Cluster expansion of a lattice gas on the stacked kagome lattice: how to share the energy among clusters

The infinite stacked kagome lattice consists of the integer points (x, y, z) with x and y not both even, with metric R² = x² + xy + y² + z². Each site has an occupation n = 0 or 1, and H = Σ V nᵢnⱼ + Σ W nᵢnⱼnₖ − Σ μ nᵢ, counting each pair once, with couplings labelled by symmetry class. W₁ acts on every image of the equilateral triangle (1,0,0), (0,1,0), (1,1,0) (2/3 per site). W₂ acts on every image of the right triangle (1,0,0), (0,1,0), (1,0,1) (8 per site).

class | R² | example | pairs per site
1 | 1 | (1,0,0) to (0,1,0), Δz = 0 | 2
1′ | 1 | (1,0,0) to (1,0,1), Δz = ±1 | 1

Bound the ground-state energy per site, E₀, for (V₁, V₁′, W₁, W₂, μ) = (3, −1, −1, 1, 9), (4, −4, −1, 2, 28) and (6, −5, 2, 1, 3).

With spatial averages θ = ⟨n⟩, P = ⟨nᵢnⱼ⟩ and T = ⟨nᵢnⱼnₖ⟩, the energy per site is E = 2V₁P₁ + V₁′P₁′ + (2/3)W₁T₁ + 8W₂T₂ − μθ. If a cluster's energy ε averages to E over its symmetry images, then E₀ ≥ min ε. Equal shares divide each coefficient by the number of such terms in the cluster. Optimized shares, from a linear program, move weight between terms that are congruent under the lattice's symmetries. Consistent marginals also allow differences of congruent products that are not in H, which average to zero too. Every bound is checked exactly on all states. The clusters need not be nested, and a site's letter also stands for its value.

sites | cluster | terms in θ, P₁, P₁′, T₁, T₂ | states up to symmetry
6 | a (1,0,0), b (0,1,0), c (1,1,0), d (1,0,1), e (0,1,1), f (1,1,1) | 6, 6, 3, 2, 12 | 13
7 | a (1,1,−1), b (1,0,0), c (0,1,0), d (1,1,0), e (2,1,0), f (1,2,0), g (1,1,1) | 7, 6, 2, 2, 8 | 42
9 | a (1,0,0), b (0,1,0), c (1,1,0), d (1,0,1), e (0,1,1), f (1,1,1), g (1,0,2), k (0,1,2), l (1,1,2) | 9, 9, 6, 3, 24 | 74
10 | a (1,0,0), b (0,1,0), c (1,1,0), d (2,1,0), e (1,2,0), f (1,0,1), g (0,1,1), k (1,1,1), l (2,1,1), m (1,2,1) | 10, 12, 5, 4, 24 | 168
12 | a (1,0,−1), b (0,1,−1), c (1,1,−1), d (1,0,0), e (0,1,0), f (1,1,0), g (1,0,1), k (0,1,1), l (1,1,1), m (1,0,2), o (0,1,2), p (1,1,2) | 12, 12, 9, 4, 36 | 430

The 6-site cluster can be checked by hand. The table below lists its states up to symmetry, with their sums of the terms in θ, P₁, P₁′, T₁, T₂, and their energies.
For (3, −1, −1, 1, 9), equal shares for (θ, P₁, P₁′, T₁, T₂) are (−3/2, 1, −1/3, −1/3, 2/3), which gives ε₁ ≥ −7/2.
For (4, −4, −1, 2, 28), equal shares are (−14/3, 4/3, −4/3, −1/3, 4/3), which gives ε₂ ≥ −44/3.
For (6, −5, 2, 1, 3), equal shares are (−1/2, 2, −5/3, 2/3, 2/3), which gives ε₃ ≥ −8/3.

abcdef | sums of its terms | 6ε₁ | 3ε₂ | 6ε₃
000000 | 0, 0, 0, 0, 0 | 0 | 0 | 0
000001 | 1, 0, 0, 0, 0 | −9 | −14 | −3
000011 | 2, 1, 0, 0, 0 | −12 | −24 | 6
000111 | 3, 3, 0, 1, 0 | −11 | −31 | 31
001001 | 2, 0, 1, 0, 0 | −20 | −32 | −16
001010 | 2, 0, 0, 0, 0 | −18 | −28 | −6
001011 | 3, 1, 1, 0, 1 | −19 | −38 | −3
001110 | 3, 1, 0, 0, 0 | −21 | −38 | 3
001111 | 4, 3, 1, 1, 2 | −14 | −41 | 26
011011 | 4, 2, 2, 0, 4 | −12 | −40 | 8
011101 | 4, 2, 1, 0, 2 | −18 | −44 | 10
011111 | 5, 4, 2, 1, 6 | −3 | −39 | 41
111111 | 6, 6, 3, 2, 12 | 20 | −26 | 80

For (3, −1, −1, 1, 9), take particles only where y + z ≡ 0 mod 2 (6-site cell, space group Cmmm). Its moments (θ, P₁, P₁′, T₁, T₂) are (1/2, 1/6, 0, 0, 0), so E₀ ≤ −7/2. The table gives a lowest state of each cluster under equal shares, and its lower bounds. Gaps, in brackets, are relative to the ordering energy (a uniformly random configuration’s energy minus this one’s), −7/3 + 7/2 = 7/6. Consistent marginals gain nothing over optimized shares on these clusters. An entry “same” repeats the bound to its left.

sites | lowest state | equal | optimized
6 | 001110 | −7/2 | same
7 | 1110111 | −40/7 (190%) | −34/9 (24%)
9 | 011100011 | −11/3 (14%) | −7/2
10 | 0100111011 | −62/15 (54%) | −7/2
12 | 011100100011 | −65/18 (9.5%) | −7/2

So E₀ = −7/2. On 7 sites equal shares pick 1110111, which, averaged over the cluster's symmetries, gives ⟨bd⟩ = 0 but ⟨bc⟩ = 1, although these are congruent.

For (4, −4, −1, 2, 28), take vacancies only at (1,0,0), (1,1,1), with periods (2,0,0), (0,2,0), (0,0,2) (6-site cell, space group Cccm). Its moments are (2/3, 1/3, 1/3, 0, 1/6), so E₀ ≤ −44/3. Gaps, in brackets, are relative to the ordering energy, −133/12 + 44/3 = 43/12. Consistent marginals gain nothing over optimized shares on these clusters.

sites | lowest state | equal | optimized
6 | 011101 | −44/3 | same
7 | 1110111 | −64/3 (186%) | −91/6 (14%)
9 | 111001111 | −140/9 (25%) | −44/3
10 | 1101111011 | −88/5 (82%) | −44/3
12 | 011101011101 | −44/3 | same

So E₀ = −44/3.

For (6, −5, 2, 1, 3), take particles only where x + y ≡ 0 mod 2 (3-site cell, space group Cmmm). Its moments are (1/3, 0, 1/3, 0, 0), so E₀ ≤ −8/3. Gaps, in brackets, are relative to the ordering energy, 17/12 + 8/3 = 49/12. Consistent marginals gain nothing over optimized shares on these clusters.

sites | lowest state | equal | optimized
6 | 001001 | −8/3 | same
7 | 1001001 | −44/7 (89%) | −8/3
9 | 001001001 | −8/3 | same
10 | 0100101001 | −16/5 (13%) | −8/3
12 | 001001001001 | −8/3 | same

So E₀ = −8/3. On 7 sites equal shares pick 1001001, which gives ⟨b⟩ = 0 but ⟨a⟩ = 1.

The linear programs for the two largest clusters took 0.08 s on 10 sites and 0.2 s on 12 sites.